Casimir bounds for Cr₇ as a 7-site fragment of the honeycomb lattice

All 7 sites are Cr³⁺ (s = 3/2). H = Σ J Sᵢ·Sⱼ over 6 bonds (model values, cm⁻¹):
J = 16 on 1–2, 2–3, 3–5, 4–6, 5–6, 6–7
Bound E₀, the lowest of its 16,384 energies, by splitting H into solvable pieces.

Bounds are rounded outwards (lower ones down, upper ones up). Gaps, the slack and its shares come from the printed numbers.

If H is a sum of pieces, E₀ is at least the sum of their lowest eigenvalues. S(A) sums the spins on the sites A, so S(A)² = Σ s(s+1) + 2Σ Sᵢ·Sⱼ. Two such spins of sizes a and b, coupled to c (written a ⊗ b → c), have S(A)·S(B) = [c(c+1) − a(a+1) − b(b+1)]/2. Images are under (4 7).

Minimizing each bond, E₀ ≥ −6×16×(3/2)×(3/2 + 1) = −360. That would need S₆·S(4,5,7) = −3×3.75 = −11.25, below its minimum −8.25.

A star is a site with some of its neighbours. A linear program shares the couplings among stars:
  16 S₆·S(4,5,7) ≥ −16×(3/2)×(9/2 + 1) = −132
  16 S₂·S(1,3) ≥ −16×(3/2)×(3 + 1) = −96
  16 S₃·S₅ ≥ −16×(3/2)×(3/2 + 1) = −60
So E₀ ≥ −132 − 96 − 60 = −288.

Any state's mean energy bounds E₀ from above. A collinear state with 2, 4, 5, 7 down satisfies every bond and gives −6×36 = −216. In a coupled state Sᵢ acts as gᵢS(A) (projection theorem), with g = 1 at first. Joining A to B adds the energy K times the product S(A)·S(B), where K = Σ J gᵢgⱼ over the bonds between them:
  Align S(1,3) to 3: g = 1/2.
  Align S(4,5,7) to 9/2: g = 1/3.
  S(1,3) with S₂, 3 ⊗ 3/2 → 3/2: product (3.75 − 12 − 3.75)/2 = −6, K = 2×16×(1/2) = 16, energy −96; g scales by (12 − 6)/3.75 = 8/5 and −3/5.
  S(1,2,3) with S₆, 3/2 ⊗ 3/2 → 3: product (12 − 3.75 − 3.75)/2 = 2.25, K = 0, energy 0; g scales by 1/2 and 1/2.
  S(1,2,3,6) with S(4,5,7), 3 ⊗ 9/2 → 3/2: product (3.75 − 12 − 24.75)/2 = −16.5, K = 16×(1/3)×(2/5) + 3×16×(1/3)×(1/2) = 152/15, energy −167.2.
So E₀ ≤ −96 − 167.2 = −263.2, with S = 3/2.

method | certified E₀ | relative gap to −271.11
6 bonds | ≥ −360.00 | 33%
+ 7 stars | ≥ −288.00 | 6.2%
+ mixtures of S(A)², S(B)², S(A)·S(B) (<0.1 s) | ≥ −288.00 | 6.2%
SDP, ⟨O†O⟩ ≥ 0 for O linear in the spins (16 moments, <0.1 s) | ≥ −360.01 | 33%
SDP, O quadratic (167 moments, <0.1 s) | ≥ −271.99 | 0.32%
collinear | ≤ −216.00 | 20%
coupled | ≤ −263.20 | 2.9%
diagonalization (blocks ≤ 426, 0.1 s) | −271.12 to −271.11 | 0

Uncertified ⟨Sᵢ·Sⱼ⟩, averaged over images, in the ground state (coupled state in brackets): −3.21 (−3.00) on 1–2, −2.66 (−3.00) on 2–3, −2.98 (−2.20) on 3–5, −2.81 (−2.75) on 4–6, −2.48 (−2.75) on 5–6. The last split's slack, −271.11 + 288 = 16.89, divides among its pieces by how far their means in that state (from unrounded correlations) exceed their minima:
piece | mean | minimum | share with images
16 S₃·S₅ | −47.65 | −60 | 73%
16 S₆·S(4,5,7) | −129.5 | −132 | 15%
16 S₂·S(1,3) | −93.95 | −96 | 12%

Diagonalization finds S = 3/2 for the ground state. It puts other total spins, led by 5/2, above −264.03, so at least 7.08 cm⁻¹ higher.